Ising ring of seven spins with a mode that stretches three bonds

With Pauli matrices X, Y, Z, and no cut-off on the quanta, whose energy is the unit,
H = h + a†a + gV(a + a†), g = 0.5,
h = X₁ + X₂ + X₃ + X₄ + X₅ + X₆ + X₇ + 0.5(Z₁Z₂ + Z₁Z₇ + Z₂Z₃ + Z₃Z₄ + Z₄Z₅ + Z₅Z₆ + Z₆Z₇),
V = Z₁Z₂ + Z₃Z₄ + Z₆Z₇.
Enclose the lowest energy E.

Bounds are rounded outwards (lower ones down, upper ones up). Gaps come from the printed numbers.

h has the lowest level −7.443. With |A|² = A†A, dropping |a + gV|² leaves h − 0.25V² ≥ −8.439, where
V² = 3 + 2(Z₁Z₂Z₃Z₄ + Z₁Z₂Z₆Z₇ + Z₃Z₄Z₆Z₇).
The bound ignores the commutators
C = [h, V] = −2i(Y₁Z₂ + Z₁Y₂ + Y₃Z₄ + Z₃Y₄ + Y₆Z₇ + Z₆Y₇),
D = [V, C] = −4(X₁ + X₂ + X₃ + X₄ + X₆ + X₇),
C†C = 24 + 8(X₁X₂ + X₃X₄ + X₆X₇) + 8(Y₁Z₂Y₃Z₄ + Y₁Z₂Z₃Y₄ + Z₁Y₂Y₃Z₄ + Z₁Y₂Z₃Y₄ + Y₁Z₂Y₆Z₇ + Y₁Z₂Z₆Y₇ + Z₁Y₂Y₆Z₇ + Z₁Y₂Z₆Y₇ + Y₃Z₄Y₆Z₇ + Y₃Z₄Z₆Y₇ + Z₃Y₄Y₆Z₇ + Z₃Y₄Z₆Y₇).

Eigenstates have ⟨[H, Va]⟩ = ⟨(C − V)a − gV²⟩ = 0. Adding cg times this and its adjoint turns the square into |a + g(1 − c)V − gcC|², and leaves h − g²[(1 + c²)V² − c(1 − c)D + c²C†C]. Its lowest level, a lower bound on E for any c, is at least −8.220 at c = 0.05, −8.085 at 0.1, −8.036 at 0.15, −8.083 at 0.2 and −8.247 at 0.25 (near the best of eleven values tried, 70 ms in all). For c = 0.15 the operator is
h − 0.255625V² + 0.031875D − 0.005625C†C = −0.901875 + 0.8725(X₁ + X₂ + X₃ + X₄ + X₆ + X₇) + X₅ − 0.045(X₁X₂ + X₃X₄ + X₆X₇) + 0.5(Z₁Z₂ + Z₁Z₇ + Z₂Z₃ + Z₃Z₄ + Z₄Z₅ + Z₅Z₆ + Z₆Z₇) − 0.045(Y₁Z₂Y₃Z₄ + Y₁Z₂Z₃Y₄ + Z₁Y₂Y₃Z₄ + Z₁Y₂Z₃Y₄ + Y₁Z₂Y₆Z₇ + Y₁Z₂Z₆Y₇ + Z₁Y₂Y₆Z₇ + Z₁Y₂Z₆Y₇ + Y₃Z₄Y₆Z₇ + Y₃Z₄Z₆Y₇ + Z₃Y₄Y₆Z₇ + Z₃Y₄Z₆Y₇) − 0.51125(Z₁Z₂Z₃Z₄ + Z₁Z₂Z₆Z₇ + Z₃Z₄Z₆Z₇).

The adiabatic bound works with the coordinate q = (a + a†)/2 instead. The zero-point energy of an oscillator of frequency κ gives a†a ≥ (1 − κ²)q² − (1 − κ)/2, and what is left can be minimized at each q. The lowest level of h + qV is concave in q, so it lies above its chords, and its slope is at most 3 in size. At q = −1.75, −1.5, …, 1.75 it is at least −8.415, −8.015, −7.689, −7.447, −7.298, −7.248, −7.298, −7.444, −7.679, −7.993, −8.377, −8.82, −9.312, −9.844, −10.41. With κ = 0.25 the worst piece is −7.048 − 1.772q + 0.9375q² − 0.375, at q ≈ 0.945, so E ≥ −8.261. A finer and wider grid gives −8.258 at κ = 0.25, and a coherent state at q = 0.875 gives E ≤ −7.825.

Ritz gives −7.717 with 1 quantum, −7.838 with 2, −7.919 with 4 and −7.931133 with 8. From below, E ≥ x if every 128×128 pivot Fₙ = h + n − x − (n + 1)g²VFₙ₊₁⁻¹V is positive, where a completed square shows Fₙ ≥ n/2 for large n. With that and Ritz at 22 quanta, E is in [−7.9311707, −7.9311706] (0.6 s). Relative to the shift from h's level (≈ 0.488) the gaps are 104% (square), 21% (commutator) and 67% (adiabatic).

uncertified means | h | V² | D | C†C
lowest level at c = 0 | −7.28 | 4.65 | 20.75 | 36.65
at c = 0.15 | −7.17 | 4.94 | 19.53 | 39.78
Ritz state, with ⟨a†a⟩ ≈ 0.72 | −7.03 | 4.95 | 18.83 | 45.27

As g varies, with the lower bounds on the left:
g | square | commutator (c) | adiabatic (κ) | E | coherent state
0.125 | −7.497 | −7.470 (0.15) | −7.554 (0.88) | [−7.462, −7.461] | −7.452
0.25 | −7.664 | −7.554 (0.15) | −7.702 (0.7) | [−7.524, −7.523] | −7.487
0.375 | −7.964 | −7.721 (0.15) | −7.912 (0.5) | [−7.654, −7.653] | −7.577
0.5 | −8.439 | −8.036 (0.15) | −8.258 (0.25) | [−7.932, −7.931] | −7.825
0.75 | −10.179 | −9.707 (0.1) | −10.050 (0.05) | [−9.613, −9.612] | −9.564
1 | −13.391 | −13.120 (0.05) | −13.539 (0.05) | [−13.059, −13.058] | −13.041